Is the CCSD density matrix that of any state? Metaboric acid (HOBO) with B–O2 at 1.8 Å, (6e, 6o)

The model geometry is planar Cs, with these bond lengths in Å: B–O1 1.32; B–O2 1.21; O1–H 0.96. Angles: O1–B–O2 180°, H–O1–B 117°. From there B–O2 is set to 1.8 Å, the pieces moving rigidly. H is the Coulomb Hamiltonian of 6 electrons in the 6 natural orbitals of a ¹A′ CASSCF/cc-pVDZ solution, with 8 inner orbitals (7 a′, 1 a″) kept full. This finite model is defined by its integrals in double precision, and its lower bounds say nothing about the continuum.

Orbitals (Cs labels; main atomic weights):
1 (a″): O2 2pπ
2 (a′): in-plane π(B–O2); O2 2p 85%, B 2p 14%
3 (a′): σ(B–O2); O2 2p 55%, B 2s 27%
4 (a′): σ*(B–O2); O2 2p 43%, B 2s 37%
5 (a′): in-plane π*(B–O2); B 2p 64%, O2 2p 14%, non-valence 18%
6 (a″): π*(B–O); B 2p 60%, O2 2p 10%, non-valence 25%

The determinant Φ with occupations |222000⟩ lies at −174.8619 hartree. E is H's lowest singlet eigenvalue, in millihartree (mEh) from there, and −E will be called the correlation energy. Which positivity conditions do the CCSD moments break, and does that take the CCSD energy below E?

Energy bounds are rounded outwards (lower ones down, upper ones up), and the Hartree–Fock, MP2, CCSD and CCSD(T) energies towards E. The bounds' gaps, and the percentages that follow, come from the printed numbers.

⟨H⟩ is linear in the one- and two-electron density matrices (the moments), so its minimum under conditions that every state obeys is a lower bound, here certified in interval arithmetic. The minimizing moments are called the optimum. With annihilators a, occupations n = a†a and their total N, ⟨B†B⟩ ≥ 0 for any linear combination B of monomials aa (D), a†a† (Q) or a†a (G). For aaa (T1) or a†aa (T2), the three-electron terms cancel in ⟨B†B + BB†⟩ ≥ 0. The moments are spin-invariant, and obey the sum rules ⟨X(N − 6)⟩ = ⟨XS_z⟩ = 0 for X = 1 or a†a.

Full CI (95 ¹A′ functions) gives a state Ψ with the leading weights |222000⟩ 0.900, |211110⟩ 0.021, |220200⟩ 0.020, |121101⟩ 0.016, |112011⟩ 0.013, |202020⟩ 0.011. Ψ proves E ≤ −158.064 and is numerically exact, so a lower bound's gap to that is its own slack. MP2, CCSD (iterated from the CISD amplitudes) and CCSD(T) are floating-point values for the same H, on the restricted Hartree–Fock solution that Φ relaxes to. Its HOMO–LUMO gap is 0.73 hartree. In mEh from Φ, it lies at −9.646, MP2 at −147.616, CCSD at −152.581 and CCSD(T) at −156.886.

The CCSD moments are symmetrized matrix elements between its left (Λ) and right states. They obey the sum rules and give its energy, but since the two states differ, squares need not be positive. Like the optima, they are uncertified. In this selection, n with no arrow counts both spins, and S is an orbital's spin.
rounded mean of | Ψ | CCSD | DQG+T1+T2 | DQG
n₁ | 1.945 | 1.953 | 1.943 | 1.938
n₂ | 1.931 | 1.942 | 1.928 | 1.920
n₃ | 1.910 | 1.917 | 1.908 | 1.897
n₄ | 0.092 | 0.086 | 0.094 | 0.106
n₅ | 0.068 | 0.057 | 0.071 | 0.078
n₆ | 0.053 | 0.046 | 0.056 | 0.061
a†₄↑a†₄↓a₃↓a₃↑ | −0.144 | −0.137 | −0.145 | −0.148
a†₅↑a†₅↓a₂↓a₂↑ | −0.108 | −0.099 | −0.111 | −0.118
a†₆↑a†₆↓a₁↓a₁↑ | −0.090 | −0.083 | −0.092 | −0.099
S₂·S₅ | −0.022 | −0.021 | −0.022 | −0.022
S₃·S₄ | −0.022 | −0.022 | −0.021 | −0.021

An eigenvalue is the least value of a condition's mean square over B with coefficients of norm 1. For the CCSD moments:
condition | eigenvalue | its operator B
D | −0.00049 | 0.94 a₅↓a₅↑ − 0.27 a₄↓a₄↑ − 0.13 a₅↓a₄↑ + 0.13 a₅↑a₄↓ − 0.11 a₆↓a₆↑ + …
Q | −0.00051 | 0.92 a†₃↑a†₃↓ − 0.34 a†₂↑a†₂↓ + 0.12 a†₄↑a†₄↓ + …
G | −0.00054 | 0.47 a†₃↑a₄↑ + 0.47 a†₃↓a₄↓ − 0.41 a†₂↑a₅↑ − 0.41 a†₂↓a₅↓ + 0.32 a†₁↑a₆↑ + …
T1 | −0.00008 | 0.32 a₅↑a₄↓a₁↑ + 0.31 a₆↑a₃↓a₂↑ − 0.30 a₅↓a₄↑a₁↑ − 0.30 a₆↑a₄↓a₂↑ + 0.30 a₆↓a₄↑a₂↑ + …
T2 | −0.0015 | 0.34 n₄↑a₃↑ + 0.27 a†₅↑a₄↑a₂↑ + 0.25 n₅↑a₃↑ + 0.25 n₆↑a₃↑ − 0.25 a†₆↑a₄↑a₁↑ + …

CCSD violates D, for example on orbitals 1 [O2 2pπ], 2 [in-plane π(B–O2)], 5 [in-plane π*(B–O2)] and 6 [π*(B–O)]. Take B₁ = a₂↑a₁↑ and B₂ = a₆↑a₅↑.
rounded mean of | Ψ | CCSD
B₁†B₁ = n₁↑n₂↑ | 0.94237 | 0.94923
B₂†B₂ = n₅↑n₆↑ | 0.00397 | 0.00192
B₁†B₂ = a†₁↑a†₂↑a₆↑a₅↑ | −0.04930 | −0.04595
In the last column the cross term's size exceeds the Cauchy–Schwarz limit √(0.94923×0.00192) = 0.04269. For B = B₁ + 17B₂, ⟨B†B⟩ = 0.94923 + 289×0.00192 − 34×0.04595 = −0.05819, against 0.41350 in Ψ.

CCSD violates Q, for example on orbitals 1 [O2 2pπ], 2 [in-plane π(B–O2)], 5 [in-plane π*(B–O2)] and 6 [π*(B–O)]. Take B₁ = a†₅↑a†₆↑ and B₂ = a†₁↑a†₂↑.
rounded mean of | Ψ | CCSD
B₁†B₁ = (1−n₅↑)(1−n₆↑) = 1 − n₅↑ − n₆↑ + n₅↑n₆↑ | 0.94340 | 0.95046
B₂†B₂ = (1−n₁↑)(1−n₂↑) = 1 − n₁↑ − n₂↑ + n₁↑n₂↑ | 0.00399 | 0.00191
B₁†B₂ = a₆↑a₅↑a†₁↑a†₂↑ = a†₁↑a†₂↑a₆↑a₅↑ | −0.04930 | −0.04595
In the last column the cross term's size exceeds the Cauchy–Schwarz limit √(0.95046×0.00191) = 0.04261. For B = B₁ + 17B₂, ⟨B†B⟩ = 0.95046 + 289×0.00191 − 34×0.04595 = −0.05985, against 0.42031 in Ψ.

CCSD violates G, for example on orbitals 1 [O2 2pπ], 2 [in-plane π(B–O2)], 5 [in-plane π*(B–O2)] and 6 [π*(B–O)]. Take B₁ = a†₅↑a₁↓ and B₂ = a†₂↑a₆↓.
rounded mean of | Ψ | CCSD
B₁†B₁ = n₁↓(1−n₅↑) = n₁↓ − n₁↓n₅↑ | 0.94523 | 0.95180
B₂†B₂ = (1−n₂↑)n₆↓ = n₆↓ − n₂↑n₆↓ | 0.00639 | 0.00392
B₁†B₂ = a†₁↓a₅↑a†₂↑a₆↓ = a†₁↓a†₂↑a₆↓a₅↑ | −0.06864 | −0.06329
In the last column the cross term's size exceeds the Cauchy–Schwarz limit √(0.95180×0.00392) = 0.06108. For B = B₁ + 13B₂, ⟨B†B⟩ = 0.95180 + 169×0.00392 − 26×0.06329 = −0.03126, against 0.24050 in Ψ.

The lower bounds L are:
conditions | L | gap over −E | seconds
DQ | −1061.214 | 571% | 0.08
DQG | −167.289 | 5.8% | 0.1
DQG+T1 | −164.367 | 4.0% | 0.2
DQG+T1+T2 | −159.678 | 1.0% | 1
Each comes with an identity ⟨H⟩ − L = a sum of squares, which holds for any moments that obey the sum rules. Split by condition, the certificates found give, in mEh:
certificate | moments | D | Q | G | T1 | T2 | rounding | ⟨H⟩ − L
DQ | Ψ | 484.307 | 418.842 | – | – | – | 0.001 | 903.150
DQ | CCSD | 482.336 | 426.297 | – | – | – | 0.000 | 908.633
DQG | Ψ | 0.714 | 0.306 | 8.204 | – | – | 0.001 | 9.225
DQG | CCSD | 0.611 | 0.258 | 13.840 | – | – | −0.001 | 14.708
DQG+T1 | Ψ | 0.153 | 0.315 | 5.156 | 0.679 | – | 0.000 | 6.303
DQG+T1 | CCSD | 0.132 | 0.061 | 11.003 | 0.591 | – | −0.001 | 11.786
DQG+T1+T2 | Ψ | 0.000 | 0.000 | 0.754 | 0.000 | 0.859 | 0.001 | 1.614
DQG+T1+T2 | CCSD | 0.000 | 0.000 | 3.514 | 0.000 | 3.583 | 0.000 | 7.097

CCSD is at least 5.483 mEh above E (about 3.5% of −E), although no state has its moments. CCSD(T) is at least 1.178 mEh above E (about 0.75% of −E). MP2 is at least 10.448 mEh above E (about 6.6% of −E).